Bounds on the magnetization curve of the spin-1/2 Heisenberg antiferromagnet on the simplex-decorated martini lattice, J = (1, 1, 1, 1, 1)

Spins 1/2 sit on the infinite martini lattice with every site replaced by a fully connected group of sites, one for each of its bonds. Its 2D cell has twelve sites (A1 to A3, B1 to B6, C1 to C3), and C2(0,−1) is C2 shifted by (0,−1) cells. Each cell's 18 bonds form five symmetry classes:
class 1, J₁ = 1: A1–B1, A1–B3, A2–B2, A2–B4, A3–B5, A3–B6 (making three-site paths)
class 2, J₂ = 1: B1–B3, B2–B4, B5–B6 (making dimers)
class 3, J₃ = 1: C1–C2, C1–C3, C2–C3 (making triangles)
class 4, J₄ = 1: B1–B2, B3–B5, B4–B6 (making dimers)
class 5, J₅ = 1: A1–C2(0,−1), A2–C1, A3–C3(−1,0) (making dimers)
H = Σ J Sᵢ·Sⱼ − h Σ Sᶻᵢ counts each bond once, with ħ = 1. Bound the ground-state energy per site e at every h ≥ 0, and the field h* at which all spins become polarized.

Decimal bounds and ranges are rounded outwards (lower ends down, upper ends up), the cone's coefficient of sin²θ up and its highest h down. Gaps and the trial energy's size come from the rounded bounds.

Let c₁, c₂, c₃, c₄, c₅ be the mean of ⟨S·S⟩ over each class, and m that of ⟨Sᶻ⟩, which by site letter is m = (1/4)m(A) + (1/2)m(B) + (1/4)m(C). Then e = (1/2)c₁ + (1/4)c₂ + (1/4)c₃ + (1/4)c₄ + (1/4)c₅ − hm. A piece with total spin T has Tᶻ ≤ T, so any rising line under its levels, plotted against T, is an operator inequality in Tᶻ. Averaged over the piece's symmetry copies, it holds for these means in any state. S₁, S₂, … are a piece's spins as listed, and a sum of spins shares its letter with its quantum number.

The bond A1–B1 has levels −3/4, 1/4 at T = 0, 1, so c₁ ≥ max[−3/4, m(A) + m(B) − 3/4].
The bond B1–B3 likewise gives c₂ ≥ max[−3/4, 2m(B) − 3/4].
The bond C1–C2 likewise gives c₃ ≥ max[−3/4, 2m(C) − 3/4].
The bond B1–B2 likewise gives c₄ ≥ max[−3/4, 2m(B) − 3/4].
The bond A1–C2(0,−1) likewise gives c₅ ≥ max[−3/4, m(A) + m(C) − 3/4].
(a) On the triangle {A1, B1, B3}, T = S₁+S₂+S₃ gives S₁·S₂ + S₁·S₃ + S₂·S₃ = (1/2)T(T+1) − 9/8. Its lowest level for each T is −3/4, 3/4 at T = 1/2, 3/2, and Tᶻ averages to m(A) + 2m(B). So
  2c₁ + c₂ ≥ max[−3/4, (3/2)m(A) + 3m(B) − 3/2].
(b) The triangle {C1, C2, C3} has the levels of (a), and Tᶻ averages to 3m(C). So
  3c₃ ≥ max[−3/4, (9/2)m(C) − 3/2].

Minimizing e under these, with c₁ ≤ 1/4, c₂ ≤ 1/4, c₃ ≤ 1/4, c₄ ≤ 1/4, c₅ ≤ 1/4, |m(A)| ≤ 1/2, |m(B)| ≤ 1/2 and |m(C)| ≤ 1/2, gives a broken line:
h | optimal c₁, c₂, c₃, c₄, c₅ | optimal m(A), m(B), m(C) | e ≥
0 to 1 | 0, −3/4, −1/4, −3/4, −3/4 | −1/6, 0, 1/6 | −5/8
1 to 5/2 | −1/3, −1/12, −1/4, −1/12, −3/4 | −1/6, 1/3, 1/6 | −11/24 − (1/6)h
above 5/2 | 1/4, 1/4, 1/4, 1/4, 1/4 | 1/2, 1/2, 1/2 | 3/8 − (1/2)h
As e is concave in h, and its slope is at least −1/2, only the corners need proof, each by a positive combination of the inequalities:
  h = 0: e = (1/4)c₄ + (1/4)c₅ + (1/4)(2c₁ + c₂) + (1/4)c₃ ≥ −3/16 − 3/16 − 3/16 − 1/16 = −5/8
  h = 1: e = (1/4)(c₄ − 2m(B)) + (1/4)(c₅ − m(A) − m(C)) + (1/4)(2c₁ + c₂) + (1/4)c₃ ≥ −3/16 − 3/16 − 3/16 − 1/16 = −5/8
  h = 5/2: e = (1/4)(c₄ − 2m(B)) + (1/4)(c₅ − m(A) − m(C)) + (1/8)(4c₁ + 2c₂ − 3m(A) − 6m(B)) + (1/8)(2c₃ − 3m(C)) ≥ −3/16 − 3/16 − 3/8 − 1/8 = −7/8

Trial states give upper bounds. In the cone state the spins have azimuth 0° at A1, 40° at A2, 200° at A3, 115° at B1, 285° at B2, 245° at B3, 155° at B4, 75° at B5, 325° at B6, 220° at C1, 100° at C2, 340° at C3, advancing by 320° and 280° per cell along the axes, and one polar angle θ. So e ≤ −0.2483 sin²θ + (3/8) cos²θ − (1/2)h cos θ, which is least at cos θ ≈ 0.4011 h, up to 1.
State 1 has all spins up: c₁ = 1/4, c₂ = 1/4, c₃ = 1/4, c₄ = 1/4, c₅ = 1/4 and m = 1/2, so e ≤ 3/8 − (1/2)h.

The pieces are added one at a time below. Gaps are relative to 0.248, the size of the trial energy at h = 0. The last column is what the inequalities allow once e is at most the trial energy, before that is rounded.
h | e ≥ from bonds | with (a) | with (b) | e ≤ | gap | m over its saturated value
0 | −1.125 | −0.750 | −0.625 | −0.248 (cone) | 152% | ≤ 0.51
0.5 | −1.125 | −0.750 | −0.625 | −0.273 (cone) | 142% | ≤ 0.61
1 | −1.125 | −0.750 | −0.625 | −0.348 (cone) | 112% | ≤ 0.71
1.5 | −1.125 | −0.813 | −0.709 | −0.473 (cone) | 95% | ≤ 0.81
2 | −1.125 | −0.875 | −0.792 | −0.649 (cone) | 58% | 0.04 to 0.91

Above h = 5/2 the lower bound equals the polarized state's energy, so h* ≤ 5/2 = 2.5. The cone is lower than that state up to h = 2.493. Small tilts εu, with u = 1, −1, 0, 0, 0, −1, 1, 1, −1, 1, −1, 0 on A1, A2, A3, B1, B2, B3, B4, B5, B6, C1, C2, C3, do better. As Σ(uᵢ − uⱼ)² is 12, 6, 6, 8 and 8 by class, they change a cell's energy by ε²/2 times hΣSᵢuᵢ² − ΣJSᵢSⱼ(uᵢ − uⱼ)² = 4h − 10, which is negative for h < 5/2. So h* = 5/2 exactly.